Effective mass along ∇x from the ground state's density, in a simple cubic lattice with space group Pn3̄m

In the infinite continuum, H = −∇² + (∇²√ρ)/√ρ has ground state √ρ, where

ρ = 1 − 0.4 C₁
C₁ = sin 2x sin 2y cos z + cyclic

For small k along ∇x the lowest band is φ|k|². Bound φ = m/m*, which is also a mean-field condensate's superfluid fraction at this density. “+ cyclic” adds the two images, under x → y → z → x, of all the terms before it in its sum.

Bounds and percentage ranges are rounded outwards (lower limits down, upper ones up). Percentages come from the printed numbers.

For periodic u, the state √ρ exp(iκ(x + u)) has energy κ²J, where J = ⟨ρ|∇(x + u)|²⟩ is a mean over the cell. The best u is exact to order κ², so φ = min J. Subdividing the cell proves 0.1 ≤ ρ ≤ 1.9, so φ ≥ 0.1. By Cauchy–Schwarz, any conserved current also gives a lower bound. A uniform one gives φ ≥ 1/⟨1/ρ⟩ ≥ 0.91, and straight streamlines (Leggett) the mean of each line's harmonic mean, φ ≥ 0.92. At fixed x, ρ averages to 1, so no u(x) improves on φ ≤ 1.

Any u has a residual r = ∇·ρ∇(x + u), and correcting it would lower J by exactly ⟨r (−∇·ρ∇)⁻¹ r⟩. Replacing ρ there by its extremes puts the minimum between J − R/0.1 and J − R/1.9, where R = ⟨r (−∇²)⁻¹ r⟩. These 20 waves are needed, with −∇²f = tf:

wave | t | mean square
f₁ = cos 2x sin 2y cos z + cos 2x cos y sin 2z | 9 | 1/4
f₂ = sin x sin 2y sin 2z | 9 | 1/8
f₃ = cos x sin y + cos x sin z | 2 | 1/2
f₄ = sin 2x | 4 | 1/2
f₅ = cos 3x sin y + cos 3x sin z | 10 | 1/2
f₆ = cos x sin 3y + cos x sin 3z | 10 | 1/2
f₇ = sin 4x | 16 | 1/2
f₈ = sin 4x sin y sin z | 18 | 1/8
f₉ = cos 3x sin 3y + cos 3x sin 3z | 18 | 1/2
f₁₀ = cos x cos 4y sin z + cos x sin y cos 4z | 18 | 1/4
f₁₁ = sin 4x cos 2y + sin 4x cos 2z | 20 | 1/2
f₁₂ = sin 2x cos 4y + sin 2x cos 4z | 20 | 1/2
f₁₃ = sin 4x sin 3y sin z + sin 4x sin y sin 3z | 26 | 1/4
f₁₄ = cos 3x cos 4y sin z + cos 3x sin y cos 4z | 26 | 1/4
f₁₅ = cos x cos 4y sin 3z + cos x sin 3y cos 4z | 26 | 1/4
f₁₆ = sin 4x cos 4y + sin 4x cos 4z | 32 | 1/2
f₁₇ = sin 4x sin 3y sin 3z | 34 | 1/8
f₁₈ = cos 3x cos 4y sin 3z + cos 3x sin 3y cos 4z | 34 | 1/4
f₁₉ = sin 4x cos 4y cos 2z + sin 4x cos 2y cos 4z | 36 | 1/4
f₂₀ = sin 2x cos 4y cos 4z | 36 | 1/8

∇x·∇C₁ = 2 f₁ − f₂. So u = 0 has r = −0.8 f₁ + 0.4 f₂ and R = 0.8²×(1/4)/9 + 0.4²×(1/8)/9 ≈ 0.02000, giving 0.800 ≤ φ ≤ 0.990, which gains nothing from below. Next vary u in f₁ and f₂.

−∇·(C₁∇f₁) = (1/8) f₃ + (5/8) f₅ + (5/8) f₆ + 2 f₇ + (9/4) f₈ + (9/8) f₉ − (9/8) f₁₀ + (5/4) f₁₁ + (13/4) f₁₃ − (13/8) f₁₄ − (13/8) f₁₅ − 2 f₁₆ + (17/4) f₁₇ − (17/8) f₁₈ − (9/4) f₁₉
−∇·(C₁∇f₂) = (1/8) f₃ + (1/4) f₄ − (5/8) f₅ + (5/8) f₆ − (9/8) f₉ − (9/8) f₁₀ − (5/4) f₁₂ + (13/8) f₁₄ − (13/8) f₁₅ + (17/8) f₁₈ + (9/4) f₂₀

With coefficients c₁ and c₂, J = 1 + 0.4 c₁ − 0.1 c₂ + 2.25 c₁² + 1.125 c₂². Near its minimum, u = −0.089 f₁ + 0.044 f₂ has J ≈ 0.98000 and
r = 0.001 f₁ + 0.004 f₂ − 0.00225 f₃ + 0.0044 f₄ − 0.03325 f₅ − 0.01125 f₆ − 0.0712 f₇ − 0.0801 f₈ − 0.05985 f₉ + 0.02025 f₁₀ − 0.0445 f₁₁ − 0.022 f₁₂ − 0.1157 f₁₃ + 0.08645 f₁₄ + 0.02925 f₁₅ + 0.0712 f₁₆ − 0.1513 f₁₇ + 0.11305 f₁₈ + 0.0801 f₁₉ + 0.0396 f₂₀.
Then R ≈ 0.000951 (its largest parts being 17% from f₇, 14% from f₁₃ and 10% from f₉), so 0.9704 ≤ φ ≤ 0.9795. The best u has the symmetry of ∇x·∇ρ, and all such waves up to a cutoff give:

symmetrized waves in u | J ≤ | φ ≥ | φ ≤ | width/(1 − φ) | time
9 with t ≤ 9 | 0.9800 | 0.9705 | 0.9795 | 42% | 2 ms
22 with t ≤ 17 | 0.9798 | 0.9722 | 0.9794 | 34% | 1 ms
49 with t ≤ 29 | 0.9794 | 0.9754 | 0.9792 | 18% | 2 ms
109 with t ≤ 51 | 0.97886 | 0.97845 | 0.97884 | 1.8% | 3 ms
245 with t ≤ 89 | 0.978796 | 0.978733 | 0.978793 | 0.28% | 6 ms
502 with t ≤ 146 | 0.9787848 | 0.9787742 | 0.9787843 | 0.048% | 15 ms

So 1.021675 ≤ m*/m ≤ 1.021687. Second order in ρ − 1 gives 1 − 0.02000, which is provably too high, by 5.7% to 5.8% of 1 − φ.

Changing the modulation gives:

ρ | second order | certified φ
1 − 0.2 C₁ | 0.9950 | [0.9949, 0.9950]